An off-centre donor in a parabolic dot and a magnetic field

The confinement has ω_x = 0.25, ω_y = 0.25 and ω_z = 0.25, and B = 1 lies along z. In effective atomic units and without spin, H = ½(p + A)² + 0.03125x² + 0.03125y² + 0.03125(z − 3)² − 1/r, with A = (−½y, ½x, 0). Enclose E, the lowest level with L_z = m = −3, in the 3D continuum.

Bounds, including intermediate ones, are rounded outwards (lower ones down, upper ones up). Gaps and percentages come from the printed numbers.

In this sector H = H₀ − 1/r with H₀ = ½p² + (5/32)ρ² + 0.03125z² − 0.1875z − 39/32, where ρ² = x² + y². Its transverse frequency is 0.55902. Its spectrum in the sector starts at E₀ = 4·0.55902 + 0.5·0.25 − 1.5 ≈ 0.8611.

Dropping the harmonic terms leaves the Coulomb level n = 4, so E ≥ −1/32 − 1.5. By the diamagnetic inequality, 0.395(p + A)² − 1/r ≥ −0.5/0.79. The rest of H is at least 0.3638, so E ≥ −0.2692. The tangent (5/32)ρ² ≥ 1.6083 − 4.13875/ρ² turns |m| = 3 into 0.85 and n into 1.85, so dropping the well in z, E ≥ −0.0378. Giving 0.075p² to the attraction puts its level n = 4 at −0.03125/0.15. Then H₀ − 0.075p² starts at 2.36107·√0.85 − 1.5 ≥ 0.6767. Together, E ≥ 0.4683. From above, the trial function r³ e^(−λr) with nℓ = 4f has ⟨H⟩ = 0.5λ² − 0.25λ − 39/32 + (205/64)/λ², and λ = 1.7 gives E ≤ 0.9096.

To prove E ≥ ε, show that H − ε has no negative eigenvalue. For a share t of the kinetic energy, write H − ε = [t(p² + λ²)/2 − 1/r] + W. The bracket is diagonal in the Sturmians, which are Coulomb functions with the common exponent λ and ⟨1/r⟩ = 1. Its entries are tλn − 1, with n = radial nodes + ℓ + 1, so only the first few are negative. If W ≥ 0, then W ≥ WP(PWP)⁻¹PW for any projector P (Aronszajn), and with P on a few Sturmians that leaves a finite matrix. For one function φ, with w = ⟨s, Wφ⟩ on each Sturmian s, the determinant changes sign, so that one negative eigenvalue is lifted, if ⟨φ, Wφ⟩ + Σw²/(tλn − 1) < 0. Sturmians left out of a table have w = 0.

Take t = 0.121, λ = 1.8 and ε = 0.517. Then H₀ − 0.0605p² starts at 2.361068·√0.879 − 1.5 ≥ 0.71361. That is at least ε + tλ²/2 = 0.71302, so W ≥ 0. For the single Sturmian φ with nℓ = 4f,
  Wφ = [6.3288/r − 3.35575 + (5/32)ρ² + 0.03125z² − 0.1875z]φ.
The table has each operator's element between s and φ at λ = 1. By scaling, w is their sum with the weights −3.35575/1.8 ≈ −1.8643, 0.15625/1.8³ ≈ 0.026792, 0.03125/1.8³ ≈ 0.0053584 and −0.1875/1.8² ≈ −0.057870, plus 6.3288 for s = φ.
s (nℓ) | overlap | ρ² | z² | z | w | tλn − 1 | w²/(tλn − 1)
4f | 4 | 80 | 10 | 0 | 1.069 | −0.1288 | −8.872
5f | −√2 | −60√2 | −15√2/2 | 0 | 0.3063 | 0.089 | 1.054
5g | 0 | 0 | 0 | 5√2 | −0.4092 | 0.089 | 1.881
6f | 0 | 40 | 5 | 0 | 1.098 | 0.3068 | 3.930
6g | 0 | 0 | 0 | −√5 | 0.1294 | 0.3068 | 0.05458
6h | 0 | −8√5 | 8√5 | 0 | −0.3834 | 0.3068 | 0.4791
7f | 0 | −4√30/3 | −√30/6 | 0 | −0.2006 | 0.5246 | 0.07671
7h | 0 | 4√15/3 | −4√15/3 | 0 | 0.1107 | 0.5246 | 0.02336
The last column and ⟨φ, Wφ⟩ = 1.069 add up to −0.30 < 0. That lifts the bracket's only negative entry, so E ≥ 0.517.

Now P takes all Sturmians with n ≤ N. The upper bound is Rayleigh–Ritz's in the same shells, with its own λ, and both are checked in interval arithmetic.
N | functions | λ | t | lower | upper | gap/binding | seconds, given λ
4 | 1 | 1.8 | 0.121 | 0.517 | 0.91 | 1.4 | 0.01
5 | 3 | 2.2 | 0.09 | 0.532 | 0.79 | 0.91 | 0.01
6 | 6 | 1.9 | 0.103 | 0.550 | 0.70 | 0.53 | 0.01
8 | 15 | 1.9 | 0.0973 | 0.5673 | 0.618 | 0.18 | 0.02
10 | 28 | 2.5 | 0.0661 | 0.5746 | 0.590 | 0.054 | 0.02
13 | 55 | 2.5 | 0.06565 | 0.57706 | 0.5785 | 0.0051 | 0.03
17 | 105 | 2.5 | 0.06561 | 0.5772679 | 0.577306 | 1.3e-4 | 0.06
23 | 210 | 4 | 0.03088 | 0.5772746 | 0.57727600 | 4.9e-6 | 0.4
31 | 406 | 3 | 0.049 | 0.57727594665 | 0.57727594688 | 8.1e-10 | 0.3
With E₀ ≈ 0.8610679774998, the binding energy obeys 0.28379203061 ≤ E₀ − E ≤ 0.28379203085, and relative gaps use its lower end. The earlier lower bounds fall short of the best upper one by 743% (free atom), 298% (diamagnetic inequality), 217% (tangent), 38% (shared kinetic energy) and 21% (one-function projection). For a host like InAs (mass 0.023, permittivity 15) the energy unit is 2.78 meV, so this level lies about 0.789 meV below E₀ at 0.553 T.

Keeping only the lowest angular momenta, at N = 17 and the same λ, with t searched afresh:
max ℓ | its weight in ψ at N = 31 (uncertified) | lower | upper
3 | 0.4032 | 0.505 | 0.80
4 | 0.2478 | 0.540 | 0.73
5 | 0.1714 | 0.561 | 0.664
6 | 0.0927 | 0.5695 | 0.630
7 | 0.0472 | 0.5740 | 0.607

The best Ritz function's moments (uncertified), with the first trial's in brackets, are ⟨1/r⟩ ≈ 0.307 (0.425), ⟨ρ²⟩ ≈ 6.86 (6.92), ⟨z²⟩ ≈ 6.85 (0.865) and ⟨z⟩ ≈ 2.21 (0).

Varying the offset, which leaves E₀ the same:
offset | binding at least | at most
0.3 | 0.37359 | 0.37360
1.8 | 0.33804 | 0.33805
3 | 0.28379 | 0.28380
3.9 | 0.24000 | 0.24001

The sector's lowest level of H + gz is concave in g, and its slope is the mean ⟨z⟩. So the chords between lower bounds at ±g and E ≤ 0.57727594688 enclose that mean.
g | lower at g | lower at −g | mean ≥ | ≤
0.06 | 0.68384259058 | 0.41503632090 | 1.77 | 2.71
0.006 | 0.59026079595 | 0.56373327588 | 2.164 | 2.258
0.0006 | 0.57859935057 | 0.57594696442 | 2.2056 | 2.2150